A one-dimensional cluster ABCD with contact forces

The real line holds one particle A of mass 1, one particle B of mass 2, one particle C of mass 2 and a fixed centre D. H = Σpᵢ²/2mᵢ + Σgᵢⱼδ(xᵢ − xⱼ) over six pairs (ħ = 1), where g(AB) = −4, g(AC) = 1, g(AD) = −2, g(BC) = −4, g(BD) = −1 and g(CD) = 1. Is ABCD stable, and where is the bottom E of its spectrum?

Decimal bounds, including those on the margin of stability, are rounded outwards (lower ones down, upper ones up). Percentages come from the printed bounds.

A pair of reduced mass μ has the cusp exp(−κ|x|), with κ = −μg: κ(AB) = 4 × 2/3 = 8/3, κ(AC) = −1 × 2/3 = −2/3, κ(AD) = 2 × 1 = 2, κ(BC) = 4 × 1 = 4, κ(BD) = 1 × 2 = 2 and κ(CD) = −1 × 2 = −2. So AB is bound at −½ × 8/3 × 4 = −16/3, AD is bound at −½ × 2 × 2 = −2, BC is bound at −½ × 4 × 4 = −8 and BD is bound at −½ × 2 × 1 = −1.

Share each particle's kinetic energy equally among its attractive pairs (two for A, three for B, one for C), which then have reduced masses μ(AB) = 3/2, μ(AD) = 2, μ(BC) = 3/2 and μ(BD) = 6. Dropping the AC and CD repulsion leaves E ≥ −Σμg²/2 = −31.

Barta: E is at least the least Hψ/ψ of any positive ψ. The product ψ of the six cusps cancels every δ, and decays in each gap at the rate a = Σκ of the pairs spanning it. With vᵢ = −∂ᵢ ln ψ/mᵢ, the twelve orderings up to reflection have
ordering | a | v | Hψ/ψ = −Σ½mv² | probability
ABCD | 4, 22/3, 2 | −4, −5/3, 8/3, 0 | −161/9 | 0.0356
ABDC | 4, 22/3, 4/3 | −4, −5/3, 0, 2/3 | −101/9 | 0.0534
ACBD | 4, 20/3, 2 | −4, −4/3, 7/3, 0 | −137/9 | 0.0391
ACDB | 4, 20/3, 26/3 | −4, −4/3, 0, 13/3 | −257/9 | 0.0090
ADBC | 4, 2, 4/3 | −4, 0, 1/3, 2/3 | −77/9 | 0.1957
ADCB | 4, 2, 26/3 | −4, 0, −10/3, 13/3 | −341/9 | 0.0301
BACD | 26/3, 22/3, 2 | −13/3, 4/3, 8/3, 0 | −241/9 | 0.0164
BADC | 26/3, 22/3, 4/3 | −13/3, 4/3, 0, 2/3 | −181/9 | 0.0246
BCAD | 26/3, 2, 2 | −13/3, 10/3, 0, 0 | −269/9 | 0.0602
BDAC | 26/3, 20/3, 4/3 | −13/3, 0, 16/3, 2/3 | −301/9 | 0.0271
CABD | 4/3, 20/3, 2 | −2/3, −16/3, 7/3, 0 | −181/9 | 0.1174
CBAD | 4/3, 2, 2 | −2/3, −1/3, 0, 0 | −5/9 | 0.3914
The least value, in ADCB, proves E ≥ −341/9 ≥ −37.8889. The probabilities go as 1/Πa, and averaging with their unrounded values gives E ≤ −60965/5481 ≤ −11.1229.

The v need not be a gradient. Squaring ∂ᵢ + mᵢvᵢ proves E ≥ −max Σ½mv² whenever the separation speeds of two neighbours, before and after their exchange, add up to at least −2g: 8 for AB, −2 for AC, 4 for AD, 8 for BC, 2 for BD and −2 for CD. The centre D keeps v = 0. The optimum rounds to this, with v reversed and negated in mirror images.
ordering | v | Σ½mv²
ABCD | −4.4, −1.13, 2.61, 0 | 17.769
ABDC | −5.3, −1.83, 0, 0.61 | 17.766
ACBD | −4.15, −2.39, 1.87, 0 | 17.82025
ACDB | −2.28, −0.44, 0, 3.87 | 17.7697
ADBC | −4.41, 0, 0.17, 2.84 | 17.81855
ADCB | −2.63, 0, −2.44, 2.89 | 17.76415
BACD | −3.38, 1.35, 2.33, 0 | 17.76455
BADC | −4.2, 0.33, 0, 0.33 | 17.80335
BCAD | −3.77, 1.61, −1.37, 0 | 17.74345
BDAC | −2.86, 0, 4.33, 0.49 | 17.79415
CABD | −1.61, −5.37, 0.86, 0 | 17.75015
CBAD | −3.98, −1.36, 0.41, 0 | 17.77405
In ADBC, for instance, AD has 4.41 − 0.41 = 4 with DABC, DB has 0.17 + 1.83 = 2 with ABDC and BC has 2.67 + 5.33 = 8 with ADCB. Hence E ≥ −17.82025.

For an upper bound, let the rate in a gap depend freely on the two groups that it separates: a = 4.1 for A–BCD, 7.8 for B–ACD, 3.8 for C–ABD, 4.6 for D–ABC, 7.7 for AB–CD, 8 for AC–BD and 4.7 for AD–BC.
ordering | probability, rounded to sum to 1 | v | Σ½mv² | contacts Σga
ABCD | 0.0824 | −4.1, −1.8, 1.55, 0 | 14.05 | −16.4 − 30.8 + 4.6 = −42.6
ABDC | 0.0998 | −4.1, −1.8, 0, 1.9 | 15.26 | −16.4 − 7.7 + 3.8 = −20.3
ACBD | 0.0793 | −4.1, −1.95, 1.7, 0 | 15.10 | 4.1 − 32 − 4.6 = −32.5
ACDB | 0.0468 | −4.1, −1.95, 0, 3.9 | 27.42 | 4.1 + 8 − 7.8 = 4.3
ADBC | 0.1635 | −4.1, 0, 0.45, 1.9 | 12.22 | −8.2 − 4.7 − 15.2 = −28.1
ADCB | 0.0796 | −4.1, 0, −1.55, 3.9 | 26.02 | −8.2 + 4.7 − 31.2 = −34.7
BACD | 0.0433 | −3.9, 0.1, 1.55, 0 | 17.62 | −31.2 + 7.7 + 4.6 = −18.9
BADC | 0.0525 | −3.9, 0.1, 0, 1.9 | 18.83 | −31.2 − 15.4 + 3.8 = −42.8
BCAD | 0.0710 | −3.9, 1.55, 0.1, 0 | 17.62 | −31.2 + 4.7 − 9.2 = −35.7
BDAC | 0.0505 | −3.9, 0, 4.2, 1.9 | 27.64 | −7.8 − 16 + 3.8 = −20
CABD | 0.0856 | −1.9, −4.2, 1.7, 0 | 15.32 | 3.8 − 32 − 4.6 = −32.8
CBAD | 0.1457 | −1.9, −0.45, 0.1, 0 | 3.818 | −15.2 − 18.8 − 9.2 = −43.2
The unrounded entries give E ≤ −15.4868, and sums of 3, 8 and 24 such functions give −15.6173, −16.0314 and −16.1773 (0.91 s).

Against E ≤ −16.1773, relative gaps are 92% for shared kinetic energy, 134% for Barta and 9.9% for the unrounded v, whose bound is −17.7800 (20 ms). Dropping the AC repulsion lowers that to −19.370. Dropping the CD repulsion lowers that to −19.102. Uncertified, the optimum's multipliers (and the trial state) give probability 0.148 (0.162) to ADBC, 0.064 (0.114) to CBAD and 0.099 (0.104) to ABDC, the trial state's three likeliest orderings, while ⟨δ⟩ is 3.14 (2.97) for AB, 1.28 (1.61) for AC, 3.09 (2.91) for AD, 3.80 (3.66) for BC, 3.51 (3.16) for BD and 0.58 (1.61) for CD.

The same bound on the fragments gives thresholds of at least −12.4914 for D + ABC, at least −11.4031 for C + ABD, −10 for AD + BC, at least −8.8659 for A + BCD, −16/3 for AB + CD, at least −2.0001 for B + ACD and −1 for AC + BD. So ABCD is stable, by at least 3.6859, or about 23% of |E|.